Lowest level of a polyomino of 19 squares with repulsive, hard and free walls

A · B C ·
D E F G H
I J K L M
N O P Q ·
R S · · ·

In the union of these 19 unit squares, a particle has the energy ∫|∇ψ|² + ∮αψ², so that ∂ψ/∂n + αψ = 0 on the boundary. Here α = 0 (free, or Neumann) along the top of BC; α = ∞ (hard, ψ = 0) along the right of S and the right of HM; and α = 5 on every other wall. Bound the lowest eigenvalue λ, in the continuum. Where is the coarse lower bound's slack?

Bounds are rounded outwards (lower ones down, upper ones up). Gaps come from the printed bounds.

Along a straight run of squares, the energy per unit probability is at least the lowest level of an interval with the same length and end coefficients.

direction | runs | length | α at the ends | level ≥
along x | A | 1 | 5, 5 | 5.218
along x | BC | 2 | 5, 5 | 1.726
along x | DEFGH, IJKLM | 5 | 5, ∞ | 0.365
along x | NOPQ | 4 | 5, 5 | 0.510
along x | RS | 2 | 5, ∞ | 2.048
along y | ADINR | 5 | 5, 5 | 0.338
along y | BFKP, CGLQ | 4 | 0, 5 | 0.139
along y | EJOS | 4 | 5, 5 | 0.510
along y | HM | 2 | 5, 5 | 1.726

No square's two runs are cheaper than F's, so slicing gives λ ≥ 0.504.

From above, try a piecewise bilinear ψ with these corner values:

 0  0  2 10  2  ·
 1  2  5 13  4  0
 2 11 17 16 10  0
 2 11 15 13  4  0
 1  6  0  3  0  ·
 0  1  0  ·  ·  ·

Summed over A to S, ∫|∇ψ|² = (16 + 438 + 472 + 364 + 792 + 492 + 468 + 384 + 486 + 160 + 52 + 468 + 384 + 364 + 706 + 964 + 546 + 124 + 136)/6 = 3908/3 and ∫ψ² = (28 + 2244 + 2128 + 742 + 3150 + 6078 + 4392 + 624 + 1764 + 6640 + 8398 + 4392 + 624 + 1078 + 2632 + 2638 + 1164 + 202 + 172)/36 = 24545/18. The integral of ψ² is 206/3 where α = 5. So λ ≤ 29628/24545 ≤ 1.208.

Hersch's method gives each shared edge its own number p, and adds p∫ψ² over that edge to the energy on one side and −p∫ψ² on the other, which changes nothing in total. Each square then separates into intervals with these Robin coefficients at their ends (α at walls), and λ is at least the lowest square's level. The table gives each interval's two coefficients and its ground state, with rounded constants and coordinates measured within the square, and adds up the exact levels, each rounded down.

square | x ends: ground state | y ends: ground state | level ≥
A | (5, 5): sin(2.28x + 0.43) | (−2.08, 5): sinh(2.05(1−y) + 0.44) | 5.218 − 4.209 = 1.009
B | (5, 0.08): sin(1.36x + 0.27) | (−0.67, 0): cosh(0.922(1−y)) | 1.858 − 0.850 = 1.008
C | (−0.08, 5): sin(1.26(1−x) + 0.25) | (−0.49, 0): cosh(0.763(1−y)) | 1.588 − 0.582 = 1.006
D | (5, −0.6): sin(0.745x + 0.15) | (−0.44, 2.08): sin(0.681(1−y) + 0.32) | 0.554 + 0.463 = 1.017
E | (0.6, −0.51): sinh(0.458x + 1.0) | (−0.28, 5): sin(1.11(1−y) + 0.22) | −0.210 + 1.221 = 1.011
F | (0.51, 0.19): cos(0.800x − 0.57) | (−0.14, 0.67): cos(0.608y + 0.23) | 0.640 + 0.369 = 1.009
G | (−0.19, 1.26): sin(0.778(1−x) + 0.55) | (−0.01, 0.49): cos(0.639y + 0.016) | 0.605 + 0.407 = 1.012
H | (−1.26, ∞): sinh(0.907(1−x)) | (0.07, 5): sin(1.36(1−y) + 0.27) | −0.822 + 1.842 = 1.020
I | (5, −0.69): sin(0.590x + 0.12) | (0.27, 0.44): cos(0.815y − 0.32) | 0.348 + 0.664 = 1.012
J | (0.69, −0.13): cos(0.628x − 0.83) | (0.37, 0.28): cos(0.784y − 0.44) | 0.394 + 0.614 = 1.008
K | (0.13, 0.33): cos(0.659x − 0.19) | (0.49, 0.14): cos(0.757y − 0.57) | 0.434 + 0.573 = 1.007
L | (−0.33, 1.19): sin(0.601(1−x) + 0.47) | (0.82, 0.01): cos(0.806y − 0.79) | 0.361 + 0.650 = 1.011
M | (−1.19, ∞): sinh(0.769(1−x)) | (5, −0.07): sin(1.27y + 0.25) | −0.593 + 1.606 = 1.013
N | (5, −0.51): sin(0.868x + 0.17) | (0.79, −0.27): sin(0.511y + 0.57) | 0.752 + 0.260 = 1.012
O | (0.51, 0.12): cos(0.753x − 0.60) | (1.58, −0.37): sin(0.665y + 0.40) | 0.567 + 0.441 = 1.008
P | (−0.12, 0.4): cos(0.460x + 0.25) | (5, −0.49): sin(0.892y + 0.18) | 0.211 + 0.795 = 1.006
Q | (−0.4, 5): sin(0.992(1−x) + 0.20) | (5, −0.82): sin(0.183y + 0.037) | 0.983 + 0.033 = 1.016
R | (5, −0.44): sin(0.949x + 0.19) | (5, −0.79): sin(0.328y + 0.066) | 0.900 + 0.107 = 1.007
S | (0.44, ∞): sin(1.81(1−x)) | (5, −1.58): sinh(1.50y + 0.31) | 3.273 − 2.241 = 1.032

Hence λ ≥ 1.006, set by C and P. Subdividing tightens this. Each row below uses the optimal p on its grid for the lower bound, and Rayleigh–Ritz with piecewise biquadratic functions for the upper one. Graded parts grow as 1:3:5:… from both ends.

parts per side | numbers p | functions | lower | upper | gap/upper | time
1 | 27 | 91 | 1.010 | 1.070 | 5.6% | 10 ms
2 equal | 130 | 335 | 1.034 | 1.063 | 2.7% | 20 ms
4 graded | 564 | 1279 | 1.046 | 1.058 | 1.1% | 70 ms
8 graded | 2344 | 4991 | 1.0522 | 1.0564 | 0.40% | 0.3 s
16 graded | 9552 | 19711 | 1.0543 | 1.0559 | 0.15% | 1.5 s

With undivided squares, the best p makes all 19 levels equal, and their Lagrange multipliers act as probabilities. On the best trial state the 19 inequalities have a total slack of 1.0559 − 1.010 ≈ 0.046. The shares, uncertified, are:

square | multiplier | trial probability | slack
K | 16.1% | 16.7% | 1.9%
F | 13.0% | 13.1% | 22.0%
J | 12.7% | 12.8% | 1.0%
G | 9.0% | 9.1% | 7.1%
L | 8.5% | 8.9% | 6.2%
E | 6.2% | 6.3% | 6.4%
O | 6.4% | 5.9% | 22.6%
P | 5.7% | 5.6% | 4.7%
B | 5.1% | 4.8% | 6.7%
C | 4.7% | 4.4% | 1.6%
I | 3.3% | 3.4% | 0.2%
Q | 2.1% | 2.2% | 1.9%
N | 2.2% | 2.1% | 0.7%
D | 1.5% | 1.6% | 1.7%
H | 1.2% | 1.1% | 3.3%
M | 1.1% | 1.1% | 2.7%
S | 0.6% | 0.4% | 7.3%
R | 0.5% | 0.4% | 0.3%
A | 0.1% | 0.1% | 1.7%